A ground-state mean from energy bounds: the transverse-field Ising model on an infinite decorated chain of three sites per cell

Each site has a spin ½ with Pauli matrices X, Y, Z, and a string is a product of these. H is the sum of h over all shifts of the site numbers by multiples of 3. Its ground-state energy is e₀ for each copy of h. Enclose ⟨O⟩ in any ground state that those shifts leave unchanged, for
  (a) h = 2Z₁Z₃ + 2Z₂Z₃ + Z₂Z₄ + 3Z₃Z₆ − 4X₁ − 4X₂ − X₃
    O = X₁ + X₂ + X₃
  (b) h = −2Z₁Z₃ − 2Z₂Z₃ − 2Z₂Z₄ − 2Z₃Z₆ − 5X₁ − 5X₂ − 2X₃
    O = Z₁Z₃ + Z₂Z₃ + Z₂Z₄ + Z₃Z₆
  (c) h = 3Z₁Z₃ + 3Z₂Z₃ + 3Z₂Z₄ + 3Z₃Z₆ − X₁ − X₂ − X₃
    O = X₁ + X₂ + X₃

Bounds are rounded outwards (lower ones down, upper ones up). Percentages come from the rounded numbers as printed.

(a) For an upper bound, take these blocks side by side (unnormalized, with Z = 1 on ↑), repeated every six sites:
  3|↑↑⟩ + 2|↑↓⟩ + 6|↓↑⟩ + 3|↓↓⟩ on sites 2 and 4, with ⟨X₂⟩ = ⟨X₄⟩ = 24/29, ⟨Z₂⟩ = −16/29, ⟨Z₄⟩ = 16/29, ⟨Z₂Z₄⟩ = −11/29
  |↑↓⟩ on sites 3 and 6, with ⟨X₃⟩ = ⟨X₆⟩ = 0, ⟨Z₃⟩ = 1, ⟨Z₆⟩ = ⟨Z₃Z₆⟩ = −1
  3|↑↑⟩ + 6|↑↓⟩ + 2|↓↑⟩ + 3|↓↓⟩ on sites 5 and 7, with ⟨X₅⟩ = ⟨X₇⟩ = 24/29, ⟨Z₅⟩ = 16/29, ⟨Z₇⟩ = −16/29, ⟨Z₅Z₇⟩ = −11/29
A term's mean is the product of its parts' means in the blocks. The terms of h and of its shift by 3 give e₀ ≤ [2·(−16/29) + 2·(−16/29) − 11/29 + 3·(−1) − 4·(24/29) − 4·(24/29) + 2·(16/29)·(−1) + 2·(16/29)·(−1) − 11/29 + 3·(−1) − 4·(24/29) − 4·(24/29)]/2 = −354/29 ≤ −12.2068.

From here on, consider only states that H's shifts leave unchanged, so that a string and its shifts have the same mean. If K = h + λO has ⟨K⟩ ≥ L in every such state, then in a ground state λ⟨O⟩ is at least L minus the trial energy.

For λ = 1, K = 2Z₁Z₃ + 2Z₂Z₃ + Z₂Z₄ + 3Z₃Z₆ − 3X₁ − 3X₂. On any set of mutually anticommuting strings P, Σ⟨P⟩² ≤ 1, because the operator Σ⟨P⟩P has the mean Σ⟨P⟩² and squares to that same number. These inequalities can be added with weights. The weighted sets
  4 × {Z₁Z₃, X₁}
  4 × {Z₂Z₃, X₂}
  1 × {Z₂Z₄, X₂}
  1 × {Z₂Z₄, X₄}
  4 × {Z₃Z₆}
add up to 4⟨Z₁Z₃⟩² + 4⟨Z₂Z₃⟩² + 2⟨Z₂Z₄⟩² + 4⟨Z₃Z₆⟩² + 5⟨X₁⟩² + 5⟨X₂⟩² ≤ 14. By Cauchy–Schwarz, with each squared coupling divided by its coefficient in that sum,
  ⟨K⟩² ≤ 14·(4/4 + 4/4 + 1/2 + 9/4 + 9/5 + 9/5) = 1169/10,
so ⟨O⟩ ≥ (−√(1169/10) + 12.2068) ≥ 1.394.

For λ = −2, K = 2Z₁Z₃ + 2Z₂Z₃ + Z₂Z₄ + 3Z₃Z₆ − 6X₁ − 6X₂ − 3X₃. The weighted sets
  4 × {Z₁Z₃, X₁}
  4 × {Z₂Z₃, X₂}
  1 × {Z₂Z₄, X₂}
  1 × {Z₂Z₄, X₄}
  3 × {Z₃Z₆, X₃}
add up to 4⟨Z₁Z₃⟩² + 4⟨Z₂Z₃⟩² + 2⟨Z₂Z₄⟩² + 3⟨Z₃Z₆⟩² + 5⟨X₁⟩² + 5⟨X₂⟩² + 3⟨X₃⟩² ≤ 13. By Cauchy–Schwarz,
  ⟨K⟩² ≤ 13·(4/4 + 4/4 + 1/2 + 9/3 + 36/5 + 36/5 + 9/3) = 2977/10,
so ⟨O⟩ ≤ (√(2977/10) − 12.2068)/2 ≤ 2.524.

Hence 1.394 ≤ ⟨O⟩ ≤ 2.524, which is 19% of [−3, 3]. Numerically (uncertified, on a ring of 12 sites) ⟨O⟩ ≈ 1.834.

(b) For an upper bound, take the state, repeated every three sites:
  7|↑↑↑⟩ + |↑↑↓⟩ + 4|↑↓↑⟩ + |↑↓↓⟩ + 4|↓↑↑⟩ + |↓↑↓⟩ + 3|↓↓↑⟩ + |↓↓↓⟩ on sites 2, 4 and 6, with ⟨X₂⟩ = ⟨X₄⟩ = 42/47, ⟨Z₂⟩ = ⟨Z₄Z₆⟩ = 20/47, ⟨X₆⟩ = 18/47, ⟨Z₆⟩ = 43/47, ⟨Z₂Z₄⟩ = 13/47
This gives ⟨h⟩ = −2·(20/47) − 2·(20/47)·(43/47) − 2·(13/47) − 2·(43/47)·(43/47) − 5·(42/47) − 5·(42/47) − 2·(18/47) ≤ −13.5590.

For λ = 3/2, K = −(1/2)Z₁Z₃ − (1/2)Z₂Z₃ − (1/2)Z₂Z₄ − (1/2)Z₃Z₆ − 5X₁ − 5X₂ − 2X₃. The weighted sets
  3 × {Z₁Z₃, X₁}
  3 × {Z₂Z₃, X₂}
  2 × {Z₂Z₄, X₂}
  2 × {Z₂Z₄, X₄}
  2 × {Z₃Z₆, X₃}
add up to 3⟨Z₁Z₃⟩² + 3⟨Z₂Z₃⟩² + 4⟨Z₂Z₄⟩² + 2⟨Z₃Z₆⟩² + 5⟨X₁⟩² + 5⟨X₂⟩² + 2⟨X₃⟩² ≤ 12. By Cauchy–Schwarz,
  ⟨K⟩² ≤ 12·((1/4)/3 + (1/4)/3 + (1/4)/4 + (1/4)/2 + 25/5 + 25/5 + 4/2) = 593/4,
so ⟨O⟩ ≥ (−√(593/4) + 13.559)/(3/2) ≥ 0.922.

For λ = −2, K = −4Z₁Z₃ − 4Z₂Z₃ − 4Z₂Z₄ − 4Z₃Z₆ − 5X₁ − 5X₂ − 2X₃. The weighted sets
  6 × {Z₁Z₃, X₁}
  6 × {Z₂Z₃, X₂}
  3 × {Z₂Z₄, X₂}
  3 × {Z₂Z₄, X₄}
  5 × {Z₃Z₆, X₃}
add up to 6⟨Z₁Z₃⟩² + 6⟨Z₂Z₃⟩² + 6⟨Z₂Z₄⟩² + 5⟨Z₃Z₆⟩² + 9⟨X₁⟩² + 9⟨X₂⟩² + 5⟨X₃⟩² ≤ 23. By Cauchy–Schwarz,
  ⟨K⟩² ≤ 23·(16/6 + 16/6 + 16/6 + 16/5 + 25/9 + 25/9 + 4/5) = 3634/9,
so ⟨O⟩ ≤ (√(3634/9) − 13.559)/2 ≤ 3.268.

Hence 0.922 ≤ ⟨O⟩ ≤ 3.268, which is 29% of [−4, 4]. Numerically ⟨O⟩ ≈ 1.974.

(c) For an upper bound, take these blocks side by side, repeated every six sites:
  |↑↓↑⟩ + |↓↑↑⟩ + 7|↓↓↑⟩ on sites 1, 2 and 3, with ⟨X₁⟩ = ⟨X₂⟩ = 14/51, ⟨Z₁⟩ = ⟨Z₂⟩ = ⟨Z₁Z₃⟩ = ⟨Z₂Z₃⟩ = −49/51, ⟨X₃⟩ = 0, ⟨Z₃⟩ = 1
  7|↑↑↓⟩ + |↑↓↓⟩ + |↓↑↓⟩ on sites 4, 5 and 6, with ⟨X₄⟩ = ⟨X₅⟩ = 14/51, ⟨Z₄⟩ = ⟨Z₅⟩ = 49/51, ⟨X₆⟩ = 0, ⟨Z₆⟩ = −1, ⟨Z₄Z₆⟩ = ⟨Z₅Z₆⟩ = −49/51
The terms of h and of its shift by 3 give e₀ ≤ [3·(−49/51) + 3·(−49/51) + 3·(−49/51)·(49/51) + 3·(−1) − 14/51 − 14/51 + 3·(−49/51) + 3·(−49/51) + 3·(49/51)·(−49/51) + 3·(−1) − 14/51 − 14/51]/2 = −3492/289 ≤ −12.0830.

For λ = 1, K = 3Z₁Z₃ + 3Z₂Z₃ + 3Z₂Z₄ + 3Z₃Z₆. The weighted sets
  1 × {Z₁Z₃}
  1 × {Z₂Z₃}
  1 × {Z₂Z₄}
  1 × {Z₃Z₆}
add up to ⟨Z₁Z₃⟩² + ⟨Z₂Z₃⟩² + ⟨Z₂Z₄⟩² + ⟨Z₃Z₆⟩² ≤ 4. By Cauchy–Schwarz,
  ⟨K⟩² ≤ 4·(9 + 9 + 9 + 9) = 144,
so ⟨O⟩ ≥ (−√144 + 12.083) ≥ 0.083.

For λ = −1, K = 3Z₁Z₃ + 3Z₂Z₃ + 3Z₂Z₄ + 3Z₃Z₆ − 2X₁ − 2X₂ − 2X₃. The weighted sets
  3 × {Z₁Z₃, X₁}
  2 × {Z₂Z₃, X₂}
  1 × {Z₂Z₃, X₃}
  2 × {Z₂Z₄, X₂}
  1 × {Z₂Z₄, X₄}
  3 × {Z₃Z₆, X₃}
add up to 3⟨Z₁Z₃⟩² + 3⟨Z₂Z₃⟩² + 3⟨Z₂Z₄⟩² + 3⟨Z₃Z₆⟩² + 4⟨X₁⟩² + 4⟨X₂⟩² + 4⟨X₃⟩² ≤ 12. By Cauchy–Schwarz,
  ⟨K⟩² ≤ 12·(9/3 + 9/3 + 9/3 + 9/3 + 4/4 + 4/4 + 4/4) = 180,
so ⟨O⟩ ≤ (√180 − 12.083) ≤ 1.334.

Hence 0.083 ≤ ⟨O⟩ ≤ 1.334, which is 21% of [−3, 3]. Numerically ⟨O⟩ ≈ 0.418.